Klein–Gordon levels of a spinless particle in the Gaussian well, from both sides

In the continuum in three dimensions (ħ = c = 1, unit mass), (E − V)²ψ = (1 − ∇²)ψ with V = −1.4e^(−0.25r²). Bound the lowest positive E for ℓ = 0 and ℓ = 1. Errors are relative to the binding energy 1 − E.

Bounds are rounded outwards (lower ones down, upper ones up). Errors come from the printed numbers.

In each sector, and for any φ(r), completing a square gives 1 − ∇² ≥ M = 1 + φ′ + (2ℓ + 2)φ/r − φ². A solution needs (E − V)² ≥ M somewhere, and V ≤ 0, so E ≥ inf L with L = V + √M. From above, a trial energy E < 1 is at or above the level once ⟨(E − V)²⟩ ≥ 1 + ⟨p²⟩ in some state, so any reduced radial function u gives E ≤ ⟨V⟩ + √(1 + ⟨p²⟩ − ⟨V²⟩ + ⟨V⟩²). From a simple start, and with coefficients from convex optimization, each step adds the term that does best and can be rounded and proved in interval arithmetic, with near ties going to the shorter formula. A few of the others, picked by rank, are compared with it, using unrounded and uncertified optima. The tables give L at a few radii, the lower bound's error, and the time to round and prove it. Errors are measured from the middle of a validated node count's interval.

Take ℓ = 0.
1. With φ = 0.9, M = 1.8/r + 0.19 and L ≥ 0.316, tightest at r ≈ 1.1.
2. Adding r/(4 + r²) removes 69% of the error. That gain would be 89% as large with r e^(−0.5r) and 15% with e^(−0.5r). The constant drops out. With φ = 4r/(4 + r²), M = 1 + 12/(4 + r²) − 24r²/(4 + r²)² and L ≥ 0.441, tightest at r ≈ 1.4.
3. Adding r/(25 + r²) removes 71% of the error. That gain would be 93% as large with r/√(4 + r²) and 2.1% with r/(0.05 + r). With φ = 2.7r/(4 + r²) + 5.89r/(25 + r²), M = 1 + 8.1/(4 + r²) + 17.67/(25 + r²) − 12.69r²/(4 + r²)² − 31.806r²/((25 + r²)(4 + r²)) − 46.4721r²/(25 + r²)² and L ≥ 0.481, tightest at r ≈ 1.2 and 4.5.
4. Adding r/√(1 + r²) removes 66% of the error. That gain would be 85% as large with r/(1 + r²) and under 1% with a constant. With φ = 3.7r/(4 + r²) + 7.1r/(25 + r²) − 0.349r/√(1 + r²), φ′ + 2φ/r = 3.7(12 + r²)/(4 + r²)² + 7.1(75 + r²)/(25 + r²)² − 0.349(3 + 2r²)/(1 + r²)^(3/2) and L ≥ 0.492, tightest at r ≈ 0 and 1.4.
A node count gives 0.497574 < E < 0.497575.
step | L(0.3) | L(0.68) | L(1.2) | L(1.9) | L(3) | error | time
1 | 1.119 | 0.437 | 0.323 | 0.499 | 0.741 | 36% | 20 ms
2 | 0.582 | 0.523 | 0.451 | 0.472 | 0.656 | 11% | 40 ms
3 | 0.524 | 0.500 | 0.481 | 0.509 | 0.529 | 3.3% | 80 ms
4 | 0.4967 | 0.5013 | 0.4932 | 0.4992 | 0.5030 | 1.1% | 0.2 s
u = r e^(−0.89r) has ⟨p²⟩ = 0.7921, ⟨V⟩ ≈ −0.7530 and ⟨V²⟩ ≈ 0.7308, so the root is about 1.2761 and E ≤ 0.524 (5.3%). u = r e^(−1.25√(r² + 1.44)) has ⟨p²⟩ ≈ 0.853155, ⟨V⟩ ≈ −0.815433 and ⟨V²⟩ ≈ 0.792670, so the root is about 1.313551 and E ≤ 0.49812 (0.11%). The Schrödinger level, near 0.6025 with its rest mass, is too high by about 21%.

Take ℓ = 1.
1. With φ = 4.4r/(4 + r²), M = 1 + 22/(4 + r²) − 28.16r²/(4 + r²)² and L ≥ 0.893, tightest at r ≈ 1.8.
2. Adding r/(25 + r²) removes 38% of the error. That gain would be 92% as large with r e^(−0.2r). With φ = 3.8r/(4 + r²) + 2.1r/(25 + r²), M = 1 + 19/(4 + r²) + 10.5/(25 + r²) − 22.04r²/(4 + r²)² − 15.96r²/((25 + r²)(4 + r²)) − 8.61r²/(25 + r²)² and L ≥ 0.9077, tightest at r ≈ 1.7.
3. Adding r/(100 + r²) removes 46% of the error. That gain would be 97% as large with r e^(−0.1r). With φ = 3r/(4 + r²) + 12r/(25 + r²) − 24.7r/(100 + r²), φ′ + 4φ/r = 3(20 + 3r²)/(4 + r²)² + 12(125 + 3r²)/(25 + r²)² − 24.7(500 + 3r²)/(100 + r²)² and L ≥ 0.9186, tightest at r ≈ 1.6 and 4.3.
A node count gives 0.93134 < E < 0.93135.
step | L(0.6) | L(1.2) | L(2) | L(3.2) | L(6) | error | time
1 | 1.0684 | 0.9400 | 0.8956 | 0.9514 | 0.9571 | 56% | 40 ms
2 | 1.0222 | 0.9311 | 0.9145 | 0.9513 | 0.9122 | 34% | 60 ms
3 | 0.9896 | 0.9309 | 0.9237 | 0.9313 | 0.9417 | 19% | 0.1 s
u = r² e^(−r) has ⟨p²⟩ = 1, ⟨V⟩ ≈ −0.43203 and ⟨V²⟩ ≈ 0.31066, so the root is about 1.36967 and E ≤ 0.9377 (9.3%). u = r² e^(−1.12√(r² + 0.64)) has ⟨p²⟩ ≈ 1.06579, ⟨V⟩ ≈ −0.46146 and ⟨V²⟩ ≈ 0.33119, so the root is about 1.39554 and E ≤ 0.9341 (4.0%).

Without the node counts, the best bounds above put the step from one of these levels to the next between 0.420 and 0.443.